Spin conditions in density-matrix bounds: the vinylacetylene radical cation (H₂CCHCCH⁺) with C1–C2 at 2.8 Å, (7e, 7o)

The model geometry is planar Cs, with these bond lengths in Å: C1–C2 1.39; C2–C3 1.38; C3–C4 1.24; C1–H1 1.09; C1–H2 1.09; C2–H3 1.09; C4–H4 1.08. Angles: C2–C3–C4 180°, C3–C4–H4 180°, C3–C2–C1 122°, H3–C2–C1 120°, H1–C1–C2 120°, H2–C1–C2 121°. Dihedral: C3–C2–C1–H1 180°. From there C1–C2 is set to 2.8 Å, the pieces moving rigidly. H is the Coulomb Hamiltonian of 7 electrons in the 7 natural orbitals of a ²A″ CASSCF/6-31G solution, with 10 inner orbitals (10 a′) kept full. This finite model is defined by its integrals in double precision, and its lower bounds say nothing about the continuum.

Orbitals (Cs labels; main atomic weights):
1 (a′): σ(C1–H2); H2 1s 41%, C1 2p 37%
2 (a″): π(C2–C3, C3–C4); C3 2p 51%, C4 2p 25%
3 (a′): σ(C1–C2); C2 2p 44%, C1 2p 31%
4 (a″): C1 2pπ
5 (a′): σ*(C1–C2); C1 2p 46%, C2 2p 28%
6 (a″): nonbonding π; C2 2p 58%, C4 2p 42%
7 (a′): σ*(C1–H2); H2 1s 56%, C1 2p 28%

The determinant Φ with occupations |2221000⟩ and unpaired spins up lies at −153.0816 hartree. E is H's lowest doublet eigenvalue, in millihartree (mEh) from there, and −E will be called the correlation energy. How much does each way of imposing the spin tighten the lower bound, and can the bounds order the doublet and the quartet of this H?

Energy bounds are rounded outwards (lower ones down, upper ones up). The gaps and percentages that follow come from the printed numbers.

⟨H⟩ is linear in the one- and two-electron density matrices (the moments), so its minimum under conditions that every state obeys is a lower bound, here certified in interval arithmetic. The minimizing moments are called the optimum. With annihilators a, occupations n = a†a and their total N, ⟨B†B⟩ ≥ 0 for any linear combination B of monomials aa (D), a†a† (Q) or a†a (G). For aaa (T1) or a†aa (T2), the three-electron terms cancel in ⟨B†B + BB†⟩ ≥ 0. T2′ is ⟨B†B + CC†⟩ ≥ 0, where C is of type a†aa and B adds single annihilators to it.

Full CI (392 ²A″ functions) gives a state Ψ with the leading weights |2221000⟩ 0.708, |2201200⟩ 0.136, |2211100⟩ 0.087, |2021020⟩ 0.029, |2111110⟩ 0.013, |2001220⟩ 0.0070 and occupations 1.978, 1.904, 1.602, 1.000, 0.399, 0.097, 0.021. Ψ proves E ≤ −137.614 and is numerically exact, so a lower bound's gap to that is its own slack. The lowest quartet (⁴A″, led by |2211100⟩ 0.914, |2011120⟩ 0.042) is at most −100.312 and the lowest sextet (⁶A″, led by |2111110⟩ 0.985, |0111112⟩ 0.0078) is at most −4.6.

With only ⟨X(N − 7)⟩ = 0, for X = 1 or a†a, every spin is admitted. ⟨X(S_z − 1/2)⟩ = 0 admits every S ≥ 1/2. ⟨S²⟩ = 3/4 can also be put on spin-averaged moments. One can also fix ⟨S²⟩ together with any S_z of the doublet. In the top component, S_z = 1/2, which is Ψ's and has 4 ↑ and 3 ↓ electrons, ⟨S₋S₊⟩ = 3/4 − 1/2×3/2 = 0, so ⟨XS₊⟩ = 0 as well.

Lower bounds on E, with gaps over the correlation energy:
imposed | moments | DQG | DQG+T1 | DQG+T1+T2′ | seconds | ⟨S²⟩ at DQG
no spin | 353 | −158.3 (15%) | −145.69 (5.9%) | −139.88 (1.6%) | 0.08/0.2/1.3 | 0.57
S², averaged | 353 | −158.1 (15%) | −145.28 (5.6%) | −139.87 (1.6%) | 0.08/0.2/1.2 | 0.75
S_z = 1/2 alone | 903 | −151.86 (10%) | −140.40 (2.0%) | −138.111 (0.36%) | 0.5/0.9/6.4 | 0.81
S², S_z = 1/2, S₊ | 903 | −151.22 (9.9%) | −140.31 (2.0%) | −138.024 (0.30%) | 0.4/0.8/6.5 | 0.75

The top component closes 34% of the averaged DQG gap.

With S_z = 1/2 alone, the DQG optimum breaks ⟨XS₊⟩ = 0 for X = a†₄↓a₄↑.
term of XS₊ | Ψ | that optimum
a†₁↑a†₄↓a₄↑a₁↓ | −0.001 | −0.003
a†₂↑a†₄↓a₄↑a₂↓ | −0.002 | −0.003
a†₃↑a†₄↓a₄↑a₃↓ | −0.030 | −0.005
n₄↓ − n₄↑n₄↓ | 0.064 | 0.081
a†₄↓a†₅↑a₅↓a₄↑ | −0.029 | −0.018
a†₄↓a†₆↑a₆↓a₄↑ | −0.003 | 0.006
a†₄↓a†₇↑a₇↓a₄↑ | −0.001 | −0.001
sum | −0.002 (0 before rounding) | 0.057

Even in the top component, the DQG optimum violates T1, for example on orbitals 3 [σ(C1–C2)], 4 [C1 2pπ] and 5 [σ*(C1–C2)]. Take B₁ = a₄↑a₃↓a₃↑, B₂ = a₅↓a₅↑a₄↑ and B₃ = a₅↑a₄↑a₃↓ (braces are anticommutators).
rounded mean of | Ψ | DQG
{B₁†, B₁} = n₃↑n₃↓n₄↑ + (1−n₃↑)(1−n₃↓)(1−n₄↑) = 1 − n₃↑ − n₃↓ − n₄↑ + n₃↑n₃↓ + n₃↑n₄↑ + n₃↓n₄↑ | 0.746 | 0.742
{B₂†, B₂} = n₄↑n₅↑n₅↓ + (1−n₄↑)(1−n₅↑)(1−n₅↓) | 0.147 | 0.133
{B₃†, B₃} = n₃↓n₄↑n₅↑ + (1−n₃↓)(1−n₄↑)(1−n₅↑) | 0.020 | 0.023
{B₁†, B₂} = [n₄↑ + (1−n₄↑)]a†₃↑a†₃↓a₅↓a₅↑ = a†₃↑a†₃↓a₅↓a₅↑ | −0.328 | −0.323
{B₁†, B₃} = [n₃↓n₄↑ − (1−n₃↓)(1−n₄↑)]a†₃↑a₅↑ = −(1 − n₃↓ − n₄↑)a†₃↑a₅↑ | −0.108 | −0.064
{B₂†, B₃} = [n₄↑n₅↑ − (1−n₄↑)(1−n₅↑)]a†₅↓a₃↓ = −(1 − n₄↑ − n₅↑)a†₅↓a₃↓ | 0.048 | 0.058
For B = B₁ + 2B₂ − B₃, the last column gives ⟨B†B + BB†⟩ = 0.742 + 4×0.133 + 0.023 − 4×0.323 + 2×0.064 − 4×0.058 = −0.099, against 0.066 in Ψ. Alone, this 3×3 block gives E ≥ −150.69, closing 3.9% of the gap.

There too, the DQG optimum violates T2, for example on orbitals 2 [π(C2–C3, C3–C4)], 5 [σ*(C1–C2)] and 6 [nonbonding π]. For B = a†₅↑a₆↓a₂↑, {B†, B} = n₂↑(1−n₅↑)n₆↓ + (1−n₂↑)n₅↑(1−n₆↓) = n₅↑ − n₂↑n₅↑ + n₂↑n₆↓ − n₅↑n₆↓ has the mean 0.001 in Ψ, but −0.012 in that optimum. Alone, this inequality gives E ≥ −151.16, closing 0.4% of the gap.

With averaged moments, the DQG optimum violates T1, for example on orbitals 3 [σ(C1–C2)], 4 [C1 2pπ], 5 [σ*(C1–C2)] and 6 [nonbonding π]. Take B₁ = a₅↓a₄↑a₃↑ and B₂ = a₆↓a₅↑a₃↑.
rounded mean of | averaged Ψ | DQG
{B₁†, B₁} = n₃↑n₄↑n₅↓ + (1−n₃↑)(1−n₄↑)(1−n₅↓) = 1 − n₃↑ − n₄↑ − n₅↓ + n₃↑n₄↑ + n₃↑n₅↓ + n₄↑n₅↓ | 0.019 | 0.014
{B₂†, B₂} = n₃↑n₅↑n₆↓ + (1−n₃↑)(1−n₅↑)(1−n₆↓) | 0.038 | 0.002
{B₁†, B₂} = [n₃↑ + (1−n₃↑)]a†₄↑a†₅↓a₆↓a₅↑ = a†₄↑a†₅↓a₆↓a₅↑ | 0.003 | 0.027
In the last column the cross term's size exceeds the Cauchy–Schwarz limit √(0.014×0.002) = 0.005. For B = B₁ − B₂, ⟨B†B + BB†⟩ = 0.014 + 0.002 − 2×0.027 = −0.038, against 0.051 in the averaged Ψ.

The quartet is bounded with averaged moments and ⟨S²⟩ = 15/4. With the top component's bounds and the two trial energies, that encloses its height above the doublet.
conditions | quartet ≥ | at least | at most
DQG | −119.10 | −119.10 − (−137.614) = 18.514 | −100.312 − (−151.22) = 50.908
DQG+T1 | −103.20 | −103.20 − (−137.614) = 34.414 | −100.312 − (−140.31) = 39.998
DQG+T1+T2′ | −101.318 | −101.318 − (−137.614) = 36.296 | −100.312 − (−138.024) = 37.712
DQG proves that the doublet is the lower of the two in these orbitals, and the last rung pins the splitting to a width of 1.416, or 3.8% of the trial energies' difference.